# A lower bound on the energy of every unrestricted Hartree–Fock determinant with a given spin projection: 4 electrons in 4 orbitals of the guanidinium ion with its N1–C–N4–H9 dihedral at 88°

The guanidinium ion (CH₆N₃⁺, SMILES NC(N)=[NH2+], with its heavy atoms numbered from the left), turned about its C–N4 bond so that the dihedral N1–C–N4–H9 is 88° (from 0°). Bond lengths in Å: N1–C, C–N3, C–N4 1.33. We keep 4 electrons in 4 localized RHF/6-31G orbitals, and freeze the other 28. Filled in the mean field: 1 = σ(C–N4), 2 = π(N1–C). Empty: 3 = π*(N1–C–N3), 4 = σ*(C–N4).

H = Σ h_pq E_pq + ½ Σ (pq|rs) (E_pq E_rs − δ_qr E_ps), where E_pq = a†_p↑ a_q↑ + a†_p↓ a_q↓. It is defined by these rounded integrals, in units of 5 millihartree, with h_pq = h_qp and (pq|rs) = (qp|rs) = (rs|pq). Any others are zero.
h11 = −528, h22 = −380, h33 = −320, h44 = −272, h14 = −12, h23 = 9
(11|11) = 159, (11|22) = 62, (11|33) = 92, (11|44) = 145, (22|22) = 115, (22|33) = 81, (22|44) = 64, (33|33) = 103, (33|44) = 95, (44|44) = 142
(12|12) = 1, (13|13) = 5, (14|14) = 34, (23|23) = 18, (24|24) = 1, (34|34) = 6
(11|14) = −7, (11|23) = −15, (22|14) = 10, (22|23) = 20, (33|14) = 18, (33|23) = −10, (44|14) = −6, (44|23) = −15
(12|13) = −2, (12|24) = 1, (12|34) = −2, (13|24) = −2, (13|34) = 5, (14|23) = −4, (24|34) = −2

Proved bounds are rounded outwards, and the gaps between them come from the printed numbers. Means, estimates and other approximate numbers below are rounded one at a time, so a list of them can miss its exact total in the last digit, and one that shows as zero may just be small.

Let E be the lowest energy of any single determinant with two up and two down electrons, whose orbitals are real combinations of these and may differ between the spins. A self-consistent field calculation finds only a stationary point. The aim is to prove how far below it the global minimum can be.

## The energy as a quadratic polynomial

A determinant is described by a density matrix γ for each spin, which is symmetric, has γ² = γ, and has the number of electrons as its trace. The mean-field determinant |2200⟩ has the energy −1296. If δ↑ and δ↓ are the changes in γ from it, and δ is their sum, the energy changes by exactly
Σ_σ tr F_σ δ_σ + ½ Σ (pq|rs) δ_pq δ_rs − ½ Σ_σ Σ (pr|qs) δ_σpq δ_σrs.
Its Fock matrix F_σpq = h_pq + Σ (pq|rs)(γ↑ + γ↓)_rs − Σ (pr|qs) γ_σrs is
for both spins: F11 = −246, F22 = −142, F33 = 3, F44 = 111, F23 = 1
The exchange term makes this polynomial non-convex. But we may add Σ_σ tr Λ_σ (γ_σ² − γ_σ) for any symmetric matrices Λ, as that is zero for every determinant. It adds tr Λ δ² to the quadratic part. If that makes it positive definite, completing the square gives a lower bound. We settle for the first such bound that comes within 2 millihartree of our upper bound, if one does.

## The natural multipliers

To cancel the linear terms among the filled orbitals and among the empty ones, take Λ = γ (μ − F) γ + (1 − γ)(F − μ)(1 − γ), where μ is free because the trace of δ_σ is zero. That leaves only the elements of F between filled and empty orbitals, which vanish at a stationary point. Choose μ to make the quadratic part as positive as possible:
for both spins, μ = −57: Λ11 = 189, Λ22 = 85, Λ33 = 60, Λ44 = 168

Two kinds of change are most likely to make the quadratic part negative, because they move the two spins oppositely and so cost no Coulomb energy. Let Δ = F_aa − F_ii, averaged over the spins that move. Rotating a filled orbital i towards an empty one a, with δ↑_ia = −δ↓_ia = x, gives 2x² (Δ − (ii|aa) − (ia|ia)). Moving occupation, with δ↑_aa = −δ↑_ii = −δ↓_aa = δ↓_ii = x, gives 2x² (Δ − ½ (ii|ii) − ½ (aa|aa) + (ia|ia)).

| i → a | Δ | bracket for rotating | bracket for moving occupation |
| --- | --- | --- | --- |
| 1 → 3 | 249 | 152 | 123 |
| 1 → 4 | 357 | 178 | 240.5 |
| 2 → 3 | 145 | 46 | 54 |
| 2 → 4 | 253 | 188 | 125.5 |

An exact Cholesky factorization shows that the quadratic part is positive definite on traceless δ↑ and δ↓. Its lowest eigenvalue, for tr δ↑² + tr δ↓² = 1, is about 9.8. Completing the square on the linear terms that remain puts the polynomial's minimum at most 0.02 below −1296, so E ≥ −1296.02.

Going downhill numerically from 40 random starts gets only about 0.017 below the mean field, so we keep the mean-field determinant.

## What correlation adds

Let E′ be the lowest energy of any state of 4 electrons.

H is small enough to diagonalize numerically, so we use the ground state and its energy to choose a short trial state, allowing up to six configurations and 20 determinants in all. For an upper bound, mix these configurations, where |2↑↓0⟩ means a†_1↑ a†_1↓ a†_2↑ a†_3↓ acting on the vacuum, and so on:
φ1 = |2200⟩
φ2 = |0202⟩
φ3 = |2020⟩
φ4 = |2↑↓0⟩ − |2↓↑0⟩
The determinant |2200⟩ has the energy −2·528 − 2·380 + 159 + 115 + 4·62 − 2·1 = −1296. By the Slater–Condon rules, the lower triangle of ⟨φi|H + 1296|φj⟩ is
φ1: 0
φ2: 34, 503
φ3: 18, 0, 220
φ4: 2, 0, −58, 200
Take ψ′ = 50 φ1 − 3 φ2 − 4 φ3 − 2 φ4. Then ⟨ψ′|H + 1296|ψ′⟩ = −9881 and ⟨ψ′|ψ′⟩ = 2533, so E′ ≤ −1296 − 9881/2533 ≤ −1299.90.

So no such determinant comes within 3.88 of the true energy.

## Result

So −1296.02 ≤ E ≤ −1296.00 is proved for this Hamiltonian. No such determinant is more than 0.02 below the mean-field one.

# The same method for 4 electrons in 5 orbitals of lithium acetylide with its Li–C2–C3 angle at 145°

Lithium acetylide (C₂HLi, SMILES [Li]C#C, with its heavy atoms numbered from the left), with its Li–C2–C3 angle set to 145°. Bond lengths in Å: C2–C3 1.21; C3–H 1.06. We keep 4 electrons in 5 localized RHF/6-31G orbitals, and freeze the other 12. Filled in the mean field: 1 = σ(C3–H), 2 = π(C2–C3). Empty: 3 = p(Li), 4 = π*(C2–C3), 5 = σ*(C3–H).

H = Σ h_pq E_pq + ½ Σ (pq|rs) (E_pq E_rs − δ_qr E_ps), where E_pq = a†_p↑ a_q↑ + a†_p↓ a_q↓. It is defined by these rounded integrals, in units of 10 millihartree, with h_pq = h_qp and (pq|rs) = (qp|rs) = (rs|pq). Any others are zero.
h11 = −210, h22 = −150, h33 = −54, h44 = −119, h55 = −114, h13 = 1, h15 = −16, h23 = 13, h24 = 23, h34 = −8
(11|11) = 69, (11|22) = 37, (11|33) = 14, (11|44) = 40, (11|55) = 66, (22|22) = 45, (22|33) = 18, (22|44) = 47, (22|55) = 36, (33|33) = 21, (33|44) = 19, (33|55) = 14, (44|44) = 52, (44|55) = 39, (55|55) = 69
(12|12) = 2, (14|14) = 3, (15|15) = 16, (23|23) = 1, (24|24) = 13, (25|25) = 1, (34|34) = 1, (45|45) = 2
(11|13) = −1, (11|15) = 2, (11|23) = −4, (11|24) = −12, (11|34) = 3, (22|15) = 8, (22|23) = −5, (33|15) = 1, (33|23) = 1, (33|24) = 2, (44|15) = 9, (44|23) = −5, (44|24) = 1, (55|13) = −1, (55|15) = −2, (55|23) = −4, (55|24) = −12, (55|34) = 3
(12|14) = −3, (12|25) = 2, (12|45) = −2, (14|25) = −2, (14|45) = 2, (15|23) = −1, (15|24) = −4, (15|34) = 1, (24|34) = −3, (25|45) = −2

Let E be the lowest energy of any single determinant with two up and two down electrons, whose orbitals are real combinations of these and may differ between the spins.

## The energy as a quadratic polynomial

The mean-field determinant |22000⟩ has the energy −462.
Its Fock matrix F_σpq = h_pq + Σ (pq|rs)(γ↑ + γ↓)_rs − Σ (pr|qs) γ_σrs is
for both spins: F11 = −69, F22 = −33, F33 = 9, F44 = 39, F55 = 73, F24 = 2, F34 = −2

## The natural multipliers

Choose μ to make the quadratic part as positive as possible:
for both spins, μ = −8: Λ11 = 61, Λ22 = 25, Λ33 = 17, Λ44 = 47, Λ55 = 81, Λ34 = −2

| i → a | Δ | bracket for rotating | bracket for moving occupation |
| --- | --- | --- | --- |
| 1 → 3 | 78 | 64 | 33 |
| 1 → 4 | 108 | 65 | 50.5 |
| 1 → 5 | 142 | 60 | 89 |
| 2 → 3 | 42 | 23 | 10 |
| 2 → 4 | 72 | 12 | 36.5 |
| 2 → 5 | 106 | 69 | 50 |

An exact Cholesky factorization shows that the quadratic part is positive definite on traceless δ↑ and δ↓. Its lowest eigenvalue, for tr δ↑² + tr δ↓² = 1, is about 3.2. Completing the square on the linear terms that remain puts the polynomial's minimum at most 0.16 below −462, so E ≥ −462.16.

## A lower determinant

Going downhill numerically from 40 random starts, and keeping the lowest result, leads to these orbitals, as unnormalized combinations of orbitals 1 to 5:
for both spins: (1, 0, 0, 0, 0) and (0, 1, 0, −0.03, 0)
Its occupations are about (2.00, 2.00, 0.00, 0.00, 0.00), and its mean of S² is about 0.00. Evaluating its energy exactly gives E ≤ −462.12, which is about 0.12 below the mean field.

## What correlation adds

Let E′ be the lowest energy of any state of 4 electrons.

H is small enough to diagonalize numerically, so we use the ground state and its energy to choose a short trial state, allowing up to six configurations and 20 determinants in all. For an upper bound, mix these configurations, where |↑↓0↑↓⟩ means a†_1↑ a†_2↓ a†_4↑ a†_5↓ acting on the vacuum, and so on:
φ1 = |22000⟩
φ2 = |20020⟩
φ3 = |02002⟩
φ4 = |↑↓0↑↓⟩ − |↑↓0↓↑⟩ − |↓↑0↑↓⟩ + |↓↑0↓↑⟩
The determinant |22000⟩ has the energy −2·210 − 2·150 + 69 + 45 + 4·37 − 2·2 = −462. By the Slater–Condon rules, the lower triangle of ⟨φi|H + 462|φj⟩ is
φ1: 0
φ2: 13, 79
φ3: 16, 0, 190
φ4: 12, 0, 0, 486
Take ψ′ = 50 φ1 − 8 φ2 − 4 φ3 − φ4. Then ⟨ψ′|H + 462|ψ′⟩ = −9418 and ⟨ψ′|ψ′⟩ = 2584, so E′ ≤ −462 − 9418/2584 ≤ −465.64.

So no such determinant comes within 3.48 of the true energy.

## Result

So −462.16 ≤ E ≤ −462.12 is proved for this Hamiltonian. No such determinant is more than 0.04 below the one that was found.

# The same method for one C–H σ bond and one C–O σ bond of dimethylformamide with its C4–O bond stretched to 1.80 Å

Dimethylformamide (C₃H₇NO, SMILES CN(C)C=O, with its heavy atoms numbered from the left), with its C4–O bond stretched from 1.21 to 1.80 Å. Bond lengths in Å: C4–H12 1.11. We keep 4 electrons in 4 delocalized RHF/6-31G orbitals, named by their main parts, and freeze the other 36. Filled in the mean field: 1 = σ(C4–H12) + σ(C4–O), 2 = σ(C4–H12) − σ(C4–O). Empty: 3 = σ*(C4–O), 4 = σ*(C4–H12).

H = Σ h_pq E_pq + ½ Σ (pq|rs) (E_pq E_rs − δ_qr E_ps), where E_pq = a†_p↑ a_q↑ + a†_p↓ a_q↓. It is defined by these rounded integrals, in units of 10 millihartree, with h_pq = h_qp and (pq|rs) = (qp|rs) = (rs|pq). Any others are zero.
h11 = −226, h22 = −188, h33 = −127, h44 = −130, h12 = −1, h13 = −14, h14 = −17, h23 = 21, h24 = −8, h34 = −4
(11|11) = 64, (11|22) = 45, (11|33) = 37, (11|44) = 60, (22|22) = 53, (22|33) = 50, (22|44) = 44, (33|33) = 64, (33|44) = 34, (44|44) = 62
(12|12) = 8, (13|13) = 4, (14|14) = 12, (23|23) = 14, (24|24) = 6, (34|34) = 3
(11|12) = 6, (11|13) = 4, (11|14) = 4, (11|23) = −10, (11|34) = 5, (22|12) = −5, (22|13) = 3, (22|14) = 5, (22|23) = −3, (22|24) = 5, (22|34) = −3, (33|12) = −8, (33|14) = 5, (33|23) = 11, (33|24) = 2, (33|34) = −5, (44|12) = 8, (44|13) = 2, (44|23) = −10, (44|34) = 5
(12|13) = −2, (12|14) = −3, (12|23) = −2, (12|24) = −2, (12|34) = 3, (13|14) = 4, (13|23) = −5, (13|24) = 2, (13|34) = 1, (14|23) = −1, (14|24) = 6, (14|34) = −2, (23|24) = −3, (23|34) = −3, (24|34) = −3

Let E be the lowest energy of any single determinant with two up and two down electrons, whose orbitals are real combinations of these and may differ between the spins.

## The energy as a quadratic polynomial

The mean-field determinant |2200⟩ has the energy −547.
Its Fock matrix F_σpq = h_pq + Σ (pq|rs)(γ↑ + γ↓)_rs − Σ (pr|qs) γ_σrs is
for both spins: F11 = −80, F22 = −53, F33 = 29, F44 = 60, F13 = −2, F14 = −1, F34 = −1

## The natural multipliers

Choose μ to make the quadratic part as positive as possible:
for both spins, μ = −26: Λ11 = 54, Λ22 = 27, Λ33 = 55, Λ44 = 86, Λ34 = −1

| i → a | Δ | bracket for rotating | bracket for moving occupation |
| --- | --- | --- | --- |
| 1 → 3 | 109 | 68 | 49 |
| 1 → 4 | 140 | 68 | 89 |
| 2 → 3 | 82 | 18 | 37.5 |
| 2 → 4 | 113 | 63 | 61.5 |

An exact Cholesky factorization shows that the quadratic part is positive definite on traceless δ↑ and δ↓. Its lowest eigenvalue, for tr δ↑² + tr δ↓² = 1, is about 3.6. Completing the square on the linear terms that remain puts the polynomial's minimum at most 0.12 below −547, so E ≥ −547.12.

## A lower determinant

Going downhill numerically from 40 random starts, and keeping the lowest result, leads to these orbitals, as unnormalized combinations of orbitals 1 to 4:
for both spins: (1, 0, 0.02, 0.01) and (0, 1, 0, 0)
Its occupations are about (2.00, 2.00, 0.00, 0.00), and its mean of S² is about 0.00. Evaluating its energy exactly gives E ≤ −547.10, which is about 0.10 below the mean field.

## What correlation adds

Let E′ be the lowest energy of any state of 4 electrons.

H is small enough to diagonalize numerically, so we use the ground state and its energy to choose a short trial state, allowing up to six configurations and 20 determinants in all. For an upper bound, mix these configurations, where |↑↓02⟩ means a†_1↑ a†_2↓ a†_4↑ a†_4↓ acting on the vacuum, and so on:
φ1 = |2200⟩
φ2 = |2020⟩
φ3 = |0202⟩
φ4 = |↑↓02⟩ − |↓↑02⟩
φ5 = |↑↓20⟩ − |↓↑20⟩
φ6 = |2002⟩
The determinant |2200⟩ has the energy −2·226 − 2·188 + 64 + 53 + 4·45 − 2·8 = −547. By the Slater–Condon rules, the lower triangle of ⟨φi|H + 547|φj⟩ is
φ1: 0
φ2: 14, 109
φ3: 12, 0, 190
φ4: −12, 0, 8, 356
φ5: 10, −12, 0, 6, 304
φ6: 6, 3, 8, 30, 0, 177
Take ψ′ = 50 φ1 − 6 φ2 − 3 φ3 + 2 φ4 − 2 φ5 − 2 φ6. Then ⟨ψ′|H + 547|ψ′⟩ = −9122 and ⟨ψ′|ψ′⟩ = 2565, so E′ ≤ −547 − 9122/2565 ≤ −550.55.

So no such determinant comes within 3.43 of the true energy.

## Result

So −547.12 ≤ E ≤ −547.10 is proved for this Hamiltonian. No such determinant is more than 0.02 below the one that was found.

# The same method for 3 electrons in 3 orbitals of Be₃⁺ as a straight chain with spacing 3.15 Å

Be₃⁺, as a straight chain with spacing 3.15 Å. We keep 3 electrons in 3 localized ROHF/def2-SVP orbitals of the doublet, and freeze the other 8. Filled in the mean field: 1 = σ(Be2–Be3). Half filled: 2 = σ*(Be1–Be2–Be3). Empty: 3 = p(Be2).

H = Σ h_pq E_pq + ½ Σ (pq|rs) (E_pq E_rs − δ_qr E_ps), where E_pq = a†_p↑ a_q↑ + a†_p↓ a_q↓. It is defined by these rounded integrals, in units of 5 millihartree, with h_pq = h_qp and (pq|rs) = (qp|rs) = (rs|pq). Any others are zero.
h11 = −199, h22 = −164, h33 = −142, h13 = −5, h23 = 16
(11|11) = 62, (11|22) = 42, (11|33) = 47, (22|22) = 48, (22|33) = 55, (33|33) = 74
(12|12) = 10, (13|13) = 6, (23|23) = 11
(11|12) = 6, (11|23) = −11, (22|12) = −6, (22|13) = 4, (33|12) = −12, (33|13) = 8
(12|13) = −6, (12|23) = −2, (13|23) = −3

Let E be the lowest energy of any single determinant with two up and one down electron, whose orbitals are real combinations of these and may differ between the spins.

## The energy as a quadratic polynomial

The mean-field determinant |2↑0⟩ has the energy −426.
Its Fock matrix F_σpq = h_pq + Σ (pq|rs)(γ↑ + γ↓)_rs − Σ (pr|qs) γ_σrs is
for spin up: F11 = −105, F22 = −90, F33 = −10, F12 = 6, F13 = 1
for spin down: F11 = −95, F22 = −42, F33 = 1, F13 = −1

## The natural multipliers

Choose μ to make the quadratic part as positive as possible:
for spin up, μ = −37: Λ11 = 68, Λ22 = 53, Λ33 = 27, Λ12 = −6
for spin down, μ = −65: Λ11 = 30, Λ22 = 23, Λ33 = 66

When only one spin can move, either kind gives x² (Δ − (ii|aa) + (ia|ia)).

| i → a | Δ | bracket for rotating | bracket for moving occupation |
| --- | --- | --- | --- |
| 1 → 2, down only | 53 | 21 | 21 |
| 1 → 3 | 95.5 | 42.5 | 33.5 |
| 2 → 3, up only | 80 | 36 | 36 |

Here the quadratic part isn't positive. Its lowest eigenvalue, for tr δ↑² + tr δ↓² = 1, is about −0.81. For example, with the nonzero elements
δ↑11 = −2, δ↑22 = −1, δ↑33 = 3, δ↑12 = −2, δ↑13 = 2, δ↓11 = 2, δ↓22 = −2, δ↓12 = 5, δ↓13 = −2, δ↓23 = 1
it is −36. Either there is a lower determinant, or these multipliers are too weak to show that there isn't.

Going downhill numerically from 40 random starts finds nothing that is even a millihartree lower.

## Using the limits on the occupations

So far nothing says directly that each occupation lies between 0 and 1. The term (pp|pp) δ↑_pp δ↓_pp can then be negative even for a filled or an empty orbital, by taking one spin's occupation outside that range. But γ↑_pp γ↓_pp and (1 − γ↑_pp)(1 − γ↓_pp) are nonnegative, so we may subtract multiples of them, which cancels part of that term. Tuning for the most positive quadratic part, with a penalty on large multiples, and then rounding, subtract
40(1 − γ↑11)(1 − γ↓11)

Use the same rule for Λ. Choose μ to make the quadratic part as positive as possible, and round:
for spin up, μ = −38: Λ11 = 67, Λ22 = 52, Λ33 = 28, Λ12 = −6
for spin down, μ = −98: Λ11 = −3, Λ22 = 56, Λ33 = 99

An exact Cholesky factorization shows that the quadratic part is positive definite on traceless δ↑ and δ↓. Its lowest eigenvalue, for tr δ↑² + tr δ↓² = 1, is about 0.52. Completing the square on the linear terms that remain puts the polynomial's minimum at most 0.33 below −426, so E ≥ −426.33.

Tuning all the multipliers numerically would raise the lower bound to about −426.06 (computed, not proved), but we keep the simpler proof.

## What correlation adds

Let E′ be the lowest energy of any state of 3 electrons.

H is small enough to diagonalize numerically, so we use the ground state and its energy to choose a short trial state, allowing up to six configurations and 20 determinants in all. For an upper bound, mix these configurations, where |2↑0⟩ means a†_1↑ a†_1↓ a†_2↑ acting on the vacuum, and so on:
φ1 = |2↑0⟩
φ2 = |02↑⟩
φ3 = |0↑2⟩
φ4 = |↑02⟩
φ5 = |↑20⟩
φ6 = |↑↑↓⟩ − |↑↓↑⟩
The determinant |2↑0⟩ has the energy −2·199 − 164 + 62 + 2·42 − 10 = −426. By the Slater–Condon rules, the lower triangle of ⟨φi|H + 426|φj⟩ is
φ1: 0
φ2: 6, 103
φ3: 6, −16, 151
φ4: 3, 2, −21, 105
φ5: 0, 5, 3, 11, 21
φ6: 3, 12, −11, 16, 16, 136
Take ψ′ = 50 φ1 − 3 φ2 − 3 φ3 − 2 φ4 + 3 φ5 − φ6. Then ⟨ψ′|H + 426|ψ′⟩ = −2287 and ⟨ψ′|ψ′⟩ = 2533, so E′ ≤ −426 − 2287/2533 ≤ −426.90.

So no such determinant comes within 0.57 of the true energy.

## Result

So −426.33 ≤ E ≤ −426.00 is proved for this Hamiltonian. No such determinant is more than 0.33 below the mean-field one.

# The same method for 6 electrons in 5 orbitals of the anion [CH2-]C=C=N

The anion C₃H₄N⁻ (SMILES [CH2-]C=C=N, with its heavy atoms numbered from the left). Bond lengths in Å: C2–C3 1.39; C1–H6 1.08; C2–H7 1.10. We keep 6 electrons in 5 delocalized RHF/6-31G orbitals, named by their main parts, and freeze the other 24. Filled in the mean field: 1 = σ(C2–H7) − σ(C1–H6), 2 = σ(C2–H7) + σ(C1–H6), 3 = π(C2–C3). Empty: 4 = σ*(C2–H7) − σ*(C1–H6), 5 = σ*(C2–H7) + σ*(C1–H6).

H = Σ h_pq E_pq + ½ Σ (pq|rs) (E_pq E_rs − δ_qr E_ps), where E_pq = a†_p↑ a_q↑ + a†_p↓ a_q↓. It is defined by these rounded integrals, in units of 10 millihartree, with h_pq = h_qp and (pq|rs) = (qp|rs) = (rs|pq). Any others are zero.
h11 = −216, h22 = −200, h33 = −164, h44 = −130, h55 = −113, h12 = −9, h14 = −14, h15 = −3, h23 = 1, h24 = −2, h25 = −13, h35 = −1, h45 = −9
(11|11) = 47, (11|22) = 42, (11|33) = 27, (11|44) = 46, (11|55) = 41, (22|22) = 47, (22|33) = 23, (22|44) = 40, (22|55) = 46, (33|33) = 51, (33|44) = 27, (33|55) = 24, (44|44) = 47, (44|55) = 40, (55|55) = 48
(12|12) = 21, (13|13) = 1, (14|14) = 9, (15|15) = 6, (24|24) = 7, (25|25) = 9, (45|45) = 17
(11|12) = 7, (11|14) = 2, (11|24) = −1, (11|25) = 3, (11|45) = 6, (22|12) = −7, (22|14) = 1, (22|24) = 2, (22|25) = 1, (22|45) = −6, (33|12) = 5, (33|14) = 4, (33|15) = 2, (33|23) = −1, (33|24) = 1, (33|25) = 3, (33|35) = 1, (33|45) = 5, (44|12) = 8, (44|24) = −2, (44|25) = 1, (44|45) = 8, (55|12) = −8, (55|14) = 3, (55|24) = 2, (55|25) = 3, (55|45) = −7
(12|14) = −1, (12|15) = 1, (12|23) = −1, (12|24) = −4, (12|25) = 1, (12|34) = −1, (12|45) = 18, (14|15) = 2, (14|24) = 3, (14|25) = 7, (15|24) = 6, (15|25) = −3, (15|45) = 1, (23|45) = −1, (24|25) = −2, (24|45) = −4, (25|45) = 1

Let E be the lowest energy of any single determinant with three up and three down electrons, whose orbitals are real combinations of these and may differ between the spins.

## The energy as a quadratic polynomial

The mean-field determinant |22200⟩ has the energy −691.
Its Fock matrix F_σpq = h_pq + Σ (pq|rs)(γ↑ + γ↓)_rs − Σ (pr|qs) γ_σrs is
for both spins: F11 = −53, F22 = −44, F33 = −14, F44 = 80, F55 = 94, F12 = 1, F13 = 1, F14 = 2, F24 = 1, F25 = −1, F45 = 1

## The natural multipliers

Choose μ to make the quadratic part as positive as possible:
for both spins, μ = 32: Λ11 = 85, Λ22 = 76, Λ33 = 46, Λ44 = 48, Λ55 = 62, Λ12 = −1, Λ13 = −1, Λ45 = 1

| i → a | Δ | bracket for rotating | bracket for moving occupation |
| --- | --- | --- | --- |
| 1 → 4 | 133 | 78 | 95 |
| 1 → 5 | 147 | 100 | 105.5 |
| 2 → 4 | 124 | 77 | 84 |
| 2 → 5 | 138 | 83 | 99.5 |
| 3 → 4 | 94 | 67 | 45 |
| 3 → 5 | 108 | 84 | 58.5 |

An exact Cholesky factorization shows that the quadratic part is positive definite on traceless δ↑ and δ↓. Its lowest eigenvalue, for tr δ↑² + tr δ↓² = 1, is about 19. Completing the square on the linear terms that remain puts the polynomial's minimum at most 0.12 below −691, so E ≥ −691.12.

## A lower determinant

Going downhill numerically from 40 random starts, and keeping the lowest result, leads to these orbitals, as unnormalized combinations of orbitals 1 to 5:
for both spins: (1, 0, 0, −0.02, 0), (0, 1, 0, −0.01, 0.01) and (0, 0, 1, 0, 0)
Its occupations are about (2.00, 2.00, 2.00, 0.00, 0.00), and its mean of S² is about 0.00. Evaluating its energy exactly gives E ≤ −691.10, which is about 0.10 below the mean field.

## What correlation adds

Let E′ be the lowest energy of any state of 6 electrons.

H is small enough to diagonalize numerically, so we use the ground state and its energy to choose a short trial state, allowing up to six configurations and 20 determinants in all. For an upper bound, mix these configurations, where |↑↓2↑↓⟩ means a†_1↑ a†_2↓ a†_3↑ a†_3↓ a†_4↑ a†_5↓ acting on the vacuum, and so on:
φ1 = |22200⟩
φ2 = |↑↓2↑↓⟩ − |↑↓2↓↑⟩ − |↓↑2↑↓⟩ + |↓↑2↓↑⟩
φ3 = |02220⟩
φ4 = |20202⟩
φ5 = |20220⟩
φ6 = |02202⟩
The determinant |22200⟩ has the energy −2·216 − 2·200 − 2·164 + 47 + 47 + 51 + 4·42 + 4·27 + 4·23 − 2·21 − 2·1 = −691. By the Slater–Condon rules, the lower triangle of ⟨φi|H + 691|φj⟩ is
φ1: 0
φ2: −26, 934
φ3: 9, 58, 194
φ4: 9, 58, 0, 205
φ5: 7, 60, 21, 17, 196
φ6: 6, 60, 17, 21, 0, 237
Take ψ′ = 50 φ1 + 2 φ2 − 3 φ3 − 2 φ4 − 2 φ5 − φ6. Then ⟨ψ′|H + 691|ψ′⟩ = −5683 and ⟨ψ′|ψ′⟩ = 2534, so E′ ≤ −691 − 5683/2534 ≤ −693.24.

So no such determinant comes within 2.12 of the true energy.

## Result

So −691.12 ≤ E ≤ −691.10 is proved for this Hamiltonian. No such determinant is more than 0.02 below the one that was found.